Closed-form bounds for a benzenoid C₃₀H₁₆ hydrocarbon of eight rings in the Hubbard model

The molecule is C₃₀H₁₆, with the SMILES c1cc2ccc3cc4cc5ccc6cccc7ccc(c4c4ccc(c1)c2c34)c5c67. Its 30 carbons, numbered in that order, have one π orbital each, and the 37 bonds are 1–2–…–26, 27–28, 29–30, 1–26, 3–27, 6–28, 8–21, 10–29, 13–30, 17–30, 20–29, 22–28 and 25–27. The Hamiltonian is H = −t Σ hᵢⱼ + U Σ nᵢ↑nᵢ↓, where hᵢⱼ = Σσ (c†ᵢσ cⱼσ + h.c.) hops along a bond. Here t = 1 and U = 6, so energies are in units of t.

We bracket E₀, the lowest energy of this finite lattice model with 30 π electrons, from the bond graph and its spectrum. Working figures are rounded, while bounds come from interval arithmetic.

Bounds are rounded outwards (lower ones down, upper ones up), and working figures to the nearest. Gaps and percentages come from the printed bounds, and a percentage after “at least” is rounded down.

The graph is bipartite, with the 15 atoms 1, 3, 5, 7, 9, 11, 13, 15, 17, 19, 21, 23, 25, 28 and 29 on one sublattice and 15 on the other, so by Lieb's theorem the ground state has spin 0. Its adjacency matrix A has no zero eigenvalues, and the eigenvalues are ±x, where y = x² solves y¹⁵ − 37y¹⁴ + 608y¹³ − … − 729 = 0. So x = 2.6355, 2.4753, 2.1515, 1.8554, 1.8452, 1.7321, 1.4578, 1.3392, 1.1673, 1 (three times), 0.9134, 0.4797 and 0.3249. Dropping the repulsion gives E₀ ≥ −2Σx ≥ −42.755.

At half filling the repulsion equals 3Σ(nᵢ − 1)². Give each atom all of its repulsion and half of each hop. Its d neighbours act as one orbital with hopping √d/2, so that star's lowest energy is 1.5 − √(2.25 + d). With 16 of degree 2 and 14 of degree 3, E₀ ≥ −16×0.5616 − 14×0.7913 = −20.0638.

Langer and Mattis's bound splits H − 45 by spin, into two copies of Tσ + 1.5Σsᵢ(nᵢσ − ½), where Tσ is one spin's hopping and sᵢ = 2nᵢ,−σ − 1 = ±1 is conserved. With s the diagonal matrix of those signs, each is at least −½tr√(A² + 2.25 − 1.5(As + sA)). Changing sign on one sublattice reverses only the last term, so by concavity it can be dropped:
E₀ ≥ 45 − tr√(A² + 2.25) ≈ 45 − 2(3.0325 + 2.8943 + 2.6228 + 2.3859 + 2.3780 + 2.2913 + 2.0917 + 2.0108 + 1.9007 + 3×1.8028 + 1.7562 + 1.5748 + 1.5348) = −18.7644, and the certified bound is E₀ ≥ −18.765.

For upper bounds, let the two spins fill the negative levels of −A with opposite staggered potentials ±Δ. At Δ = 2.6, with ω = √(x² + Δ²), each eigenvalue ±x contributes −x²/ω to the hopping energy and Δ/ω to the total staggered moment.

x | eigenvalues | ω | x²/ω | Δ/ω
2.6355 | 2 | 3.7021 | 1.8762 | 0.7023
2.4753 | 2 | 3.5899 | 1.7068 | 0.7243
2.1515 | 2 | 3.3748 | 1.3716 | 0.7704
1.8554 | 2 | 3.1941 | 1.0778 | 0.8140
1.8452 | 2 | 3.1882 | 1.0679 | 0.8155
1.7321 | 2 | 3.1241 | 0.9603 | 0.8322
1.4578 | 2 | 2.9808 | 0.7130 | 0.8722
1.3392 | 2 | 2.9246 | 0.6132 | 0.8890
1.1673 | 2 | 2.8500 | 0.4781 | 0.9123
1.0000 | 6 | 2.7857 | 0.3590 | 0.9333
0.9134 | 2 | 2.7558 | 0.3027 | 0.9435
0.4797 | 2 | 2.6439 | 0.0870 | 0.9834
0.3249 | 2 | 2.6202 | 0.0403 | 0.9923

The hopping energy is −22.7438, and the moment per atom is m = 0.87009. Each atom's double occupancy is (1 − mᵢ²)/4, and uneven moments only lower the total, so this spin-density wave's repulsion is at most 45(1 − m²) ≈ 10.9325, and E₀ ≤ −11.811. A self-consistent unrestricted determinant reaches −11.834, with |n↑ − n↓| = 0.89 (1, 2, 4, 5, 7, 9, 11, 12, 14, 15, 16, 18, 19, 23, 24, 26), 0.85 (21, 27, 28, 29, 30) and 0.84 (3, 6, 8, 10, 13, 17, 20, 22, 25) on the atoms in brackets.

A product of singlets puts the six-electron ground state on the hexagons {1, 2, 3, 25, 26, 27}, {6, 7, 8, 21, 22, 28} and {13, 14, 15, 16, 17, 30} (at most −2.6485 each) and the two-electron one on 4–5, 9–10, 11–12, 18–19, 20–29 and 23–24 (3 − √13 = −0.60555 each). The other 13 bonds average to zero, so E₀ ≤ −11.578.

With the unrestricted determinant, −18.765 ≤ E₀ ≤ −11.834, a gap of 59% of that state's binding energy from separate atoms. A matrix-product state of bond dimension 200 reaches −14.743, so at least 41% of that gap is on the upper side. Redoing the closed-form constructions at other U, with Δ retuned (to 0, the free determinant, for U ≤ 2), gives:

U | E₀ ≥ | ≤ spin-density wave | ≤ product of singlets | gap to the best of these
0.5 | −39.228 | −39.004 | −32.418 | 0.57%
1 | −36.122 | −35.254 | −29.172 | 2.5%
2 | −30.956 | −27.754 | −23.644 | 12%
4 | −23.603 | −16.895 | −15.976 | 40%
8 | −15.422 | −9.021 | −8.977 | 71%
16 | −8.732 | −4.595 | −4.658 | 87%